Sum-rule bounds on the π polarizability of 4-aminobenzonitrile

4-Aminobenzonitrile, C₇H₆N₂, is the planar ring C(CN)–CH–CH–C(NH₂)–CH–CH, numbered 1 to 6 in that order, with C7–N8 on C1 and N9 on C4. The ring atoms lie on a circle in the yz plane, with z pointing from its centre to C1 and numbers increasing from +z towards +y, and outside bonds are radial (120° angles within substituents). Its bonds, and their symmetric copies, are C1–C2 = 1.41, C2–C3 = 1.39, C3–C4 = 1.42, C1–C7 = 1.43, C7–N8 = 1.16, C4–N9 = 1.37, C–H = 1.09 and N–H = 1.01 Å. Ĥ is the Coulomb Hamiltonian of 10 π electrons (52 more are frozen) in 9 orbitals: π₁² π₂² π₃² π₄² π₅² of Hartree–Fock (RHF) in cc-pVDZ, and the 4 virtual π combinations closest to the STO-3G space. Its rounded integrals define a finite-basis problem, not the continuum one. Energies are in Eh, with totals counted from E(RHF) = −377.498 Eh. The Fock levels are π₁ −0.560 (23% each on C4 and N9), π₂ −0.506 (25% each on C7 and N9), π₃ −0.436 (28% on N8), π₄ −0.362 (27% each on C3 and C5), π₅ −0.301 (27% on C1), π₆ 0.188 (28% on C4), π₇ 0.221 (27% each on C2 and C6), π₈ 0.364 (29% on C7) and π₉ 0.479 (23% on C1). Percentages are uncertified weights of orbitals on atoms and, below, of vectors in excitations i → a of the RHF determinant (only the largest are listed).

ψ is the lowest of 2744 ¹A₁ states (in C₂v). An excited state n, at ω above it, has strength s = |⟨n|Z|ψ⟩|², where Z sums the electrons' coordinates. Bound α_zz = 2Σs/ω, and likewise α_yy, in atomic units, from the sums m_k = Σsωᵏ, which are expectation values in ψ, and a sharp floor under ω. Bounds are rounded outwards. Widths are taken from the printed bounds; other table entries, intermediate steps and diagnostics use unrounded values.

Z takes ψ into 2743 excited ¹A₁ states, as 56% π₅ → π₆, 20% π₄ → π₇ and 6.4% π₃ → π₈. The lowest (76% π₅ → π₆) has ω ≥ Δ = 0.299. Both ψ and Δ come from an untimed diagonalization, and are then verified. The sums are m₀ = 9.75358, m₁ = 3.68632, m₂ = 1.49174 and m₃ = 0.662715. Putting every ω at Δ gives Unsöld's α_zz ≤ 2m₀/Δ = 19.507/0.299 ≈ 65.3. The mean is a₁ = m₁/m₀ = 0.37795, so by convexity α_zz ≥ 19.507/0.37795 ≈ 51.6. With the variance b₁² = m₂/m₀ − a₁² ≈ 0.01010, the worst case is a 2×2 matrix with elements a₁, b₁ and a* that has one level at Δ. That needs a* = 0.299 + 0.01010/(0.37795 − 0.299) ≈ 0.4269, so α_zz ≤ 19.507/(0.37795 − 0.01010/0.4269) ≈ 55.1. From m₃ the true element is a₂ ≈ 0.6261, and 19.507/(0.37795 − 0.01010/0.6261) ≈ 53.91 is a lower bound again. In general the sums through m_2k fix k Lanczos steps, and α_zz = 2m₀/(a₁ − b₁²/(a₂ − b₂²/…)). As the derivatives of 1/ω alternate in sign, this is too low when cut off after a_k (Gauss), and too high when closed by the a* that puts a pole at Δ (Radau):
k | a_k | b_k | a* | α_zz ≥ | ≤ | width/middle
1 | 0.3779 | 0.1005 | 0.4269 | 51.6 | 55.1 | 6.6%
2 | 0.6261 | 0.2849 | 0.7067 | 53.91 | 54.47 | 1.0%
3 | 1.025 | 0.4109 | 0.8298 | 54.26 | 54.37 | 0.20%
4 | 1.102 | 0.4307 | 0.9812 | 54.338 | 54.358 | 0.037%
5 | 1.303 | 0.5430 | 1.214 | 54.3521 | 54.3560 | 0.0072%

The 5 steps take 31 ms. At k = 2, Gauss puts the rounded strengths 8.666 at 0.342 and 1.087 at 0.662, and Radau 5.084 at 0.299, 4.543 at 0.450 and 0.127 at 0.962. The uncertified spectrum's main lines are 4.35 at 0.299 (76% π₅ → π₆), 0.715 at 0.400 (13% π₂ → π₆) and 2.83 at 0.408 (65% π₄ → π₇). Radau's pole at Δ gives 62% of its bound, and the real level 54% of α_zz. The upper side has 19% of the unrounded slack. The oscillator strengths sum to 2m₁ = 7.37, against 10 active electrons.

Y takes ψ into 2548 excited ¹B₂ states, as 39% π₅ → π₇, 33% π₄ → π₆ and 8.7% π₂ → π₇. The lowest (44% π₅ → π₇) has ω ≥ Δ = 0.234. Here m₀ = 4.260, so α_yy ≤ 8.520/0.234 ≈ 36.5, and then:
k | a_k | b_k | a* | α_yy ≥ | ≤ | width/middle
1 | 0.4270 | 0.09504 | 0.2808 | 19.9 | 21.6 | 8.2%
2 | 0.7471 | 0.2982 | 0.4247 | 20.53 | 20.77 | 1.2%
3 | 0.8953 | 0.3847 | 0.5485 | 20.624 | 20.675 | 0.25%

By each table's last row, the difference α_zz − α_yy lies in [33.6771, 33.7320], and its sign is settled at k = 1. At a frequency ν < 0.299, 2/ω becomes 1/(ω − ν) + 1/(ω + ν). At k = 5, the ν² coefficient of α_zz lies in [471.47, 472.19], and α_zz(ν) in:
ν | k = 1 | k = 2 | k = 5
0.09 | [54.7, 59.6] | [57.73, 58.70] | [58.493, 58.506]
0.18 | [66.7, 80.2] | [73.5, 77.7] | [76.70, 76.85]
0.27 | [105, 240] | [137, 217] | [191, 204]